Local energies of the spin-(1, ½) Heisenberg chain with single-ion anisotropy

Each cell n ∈ ℤ has spins aₙ and bₙ of lengths 1 and ½ (ħ = 1), and

H = Σₙ [aₙ·bₙ + bₙ·aₙ₊₁ + 0.5 (aᶻₙ)²].

Bound the ground-state energy per cell, e, by Barta's inequality with Jastrow functions.

Bounds are rounded outwards (lower ones down, upper ones and ⟨H⟩ up), but values after ≈ are rounded to the nearest. Gaps come from the printed bounds.

Turning every aₙ by π about z leaves no positive off-diagonal element. The ground state is then nonnegative, so for any ψ > 0, e is an average of the local energy Hψ/ψ per cell over configurations, and at least its minimum. For spins of length s and z component m, put ψ = φ Π √binomial(2s, s + m). A step from m to m ± 1 then contributes s ∓ m in place of a square root. A pattern lists the sites in the order a₁, b₁, a₂, … and repeats. In patterns, +, 0 and − are m = 1, 0 and −1.

For φ = 1 the local energy is 1.5 on +↑, −2.5 on +↓, −1 on 0↑, −0.5 on +↑+↓ and −1.75 on +↓0↓, and a search of all patterns finds nothing lower than −2.5.

For φ = Πₙ u^((aᶻₙ)²), lowering aᶻₙ and raising bᶻₙ multiplies φ by u^(−2aᶻₙ + 1); lowering bᶻₙ and raising aᶻₙ₊₁, by u^(2aᶻₙ₊₁ + 1) (with the values before the move).

pattern | local energy | at u = 5/3
+↑ | 1.5 | 1.5000
+↓ | −0.5 − 2u⁻¹ | −1.7000
0↑ | −u | −1.6667
+↑+↓ | 0.5 − u⁻¹ | −0.1000
+↓0↓ | −0.25 − u⁻¹ − 0.5u | −1.6833

Each piece of the local energy depends on at most two consecutive spins, so a configuration is a path through overlapping words, and the lowest is a cycle. The table shows a few, including the lowest from a search of them all, the pattern +↓, so e ≥ −1.7.

For φ = Πₙ u^((aᶻₙ)²) v^(2 (aᶻₙbᶻₙ + bᶻₙaᶻₙ₊₁)), lowering aᶻₙ and raising bᶻₙ multiplies φ by u^(−2aᶻₙ + 1) v^(−2bᶻₙ₋₁ + 2aᶻₙ + 2aᶻₙ₊₁ − 1); lowering bᶻₙ and raising aᶻₙ₊₁, by u^(2aᶻₙ₊₁ + 1) v^(−2aᶻₙ − 2aᶻₙ₊₁ + 2bᶻₙ₊₁ − 1).

pattern | local energy | at u = 6/7, v = 11/14
+↑ | 1.5 | 1.5000
+↓ | −0.5 − 2u⁻¹v⁴ | −1.3893
0↑ | −u | −0.8571
+↑+↓ | 0.5 − u⁻¹v² | −0.2202
+↑−↓ | 0.5 − u⁻¹v⁻² | −1.3898
0↑0↓ | −uv⁻² | −1.3884
+↓0↑−↑0↓ | −0.25 − u⁻¹v² − 0.5u | −1.3988

With words of four spins, the search finds no cycle below the pattern +↓0↑−↑0↓, so e ≥ −235/168 ≈ −1.3988.

A matrix-product state of bond dimension 32 gives e ≤ −1.207. Each row below optimizes one factor for every product of z components of its type and of even degree. Distances count places in the order above. The factors printed above were simplified, so a row of the same type can do better. A gap is the distance to −1.207 as a fraction of that bound's depth below the infinite-temperature energy of 1/3.

products | factors | e ≥ | gap | some lowest patterns | ⟨H⟩ in ψ | time
one site | 1 | −1.687 | 31% | 0↓, −↑ | −0.507 | 0.01 s
pairs, distance ≤ 1 | 3 | −1.396 | 12% | +↑−↓, +↓−↑, 0↑0↓ | −1.087 | 0.01 s
pairs, distance ≤ 2 | 5 | −1.299 | 6.0% | +↑−↓, +↓0↓, +↓−↑ | −1.118 | 0.02 s
pairs, distance ≤ 3 | 7 | −1.274 | 4.3% | 0↑0↓, +↓0↑−↑0↓, 0↑0↑0↓0↓ | −1.154 | 0.03 s
pairs, distance ≤ 4 | 9 | −1.258 | 3.3% | 0↑0↓, +↓+↓0↓, +↑0↓−↓0↑ | −1.173 | 0.2 s
degree ≤ 4, distance ≤ 2 | 9 | −1.299 | 6.0% | +↓, +↑−↓, +↓−↑ | −0.997 | 0.06 s
degree ≤ 4, distance ≤ 3 | 19 | −1.256 | 3.2% | 0↑0↓, +↑+↑−↓−↓, +↑+↓−↓−↑ | −1.173 | 0.4 s

So local energies and that state give −1.256 ≤ e ≤ −1.207. The lower bound comes from the optimized factors of the row “degree ≤ 4, distance ≤ 3”, by a separate certificate that is not printed. For comparison, locally translation-invariant density matrices on seven spins give e ≥ −1.227 (1 s), a gap of 0.020, which is 2.5 times narrower than the 0.049 of local energies. Altogether, with those density matrices, −1.227 ≤ e ≤ −1.207.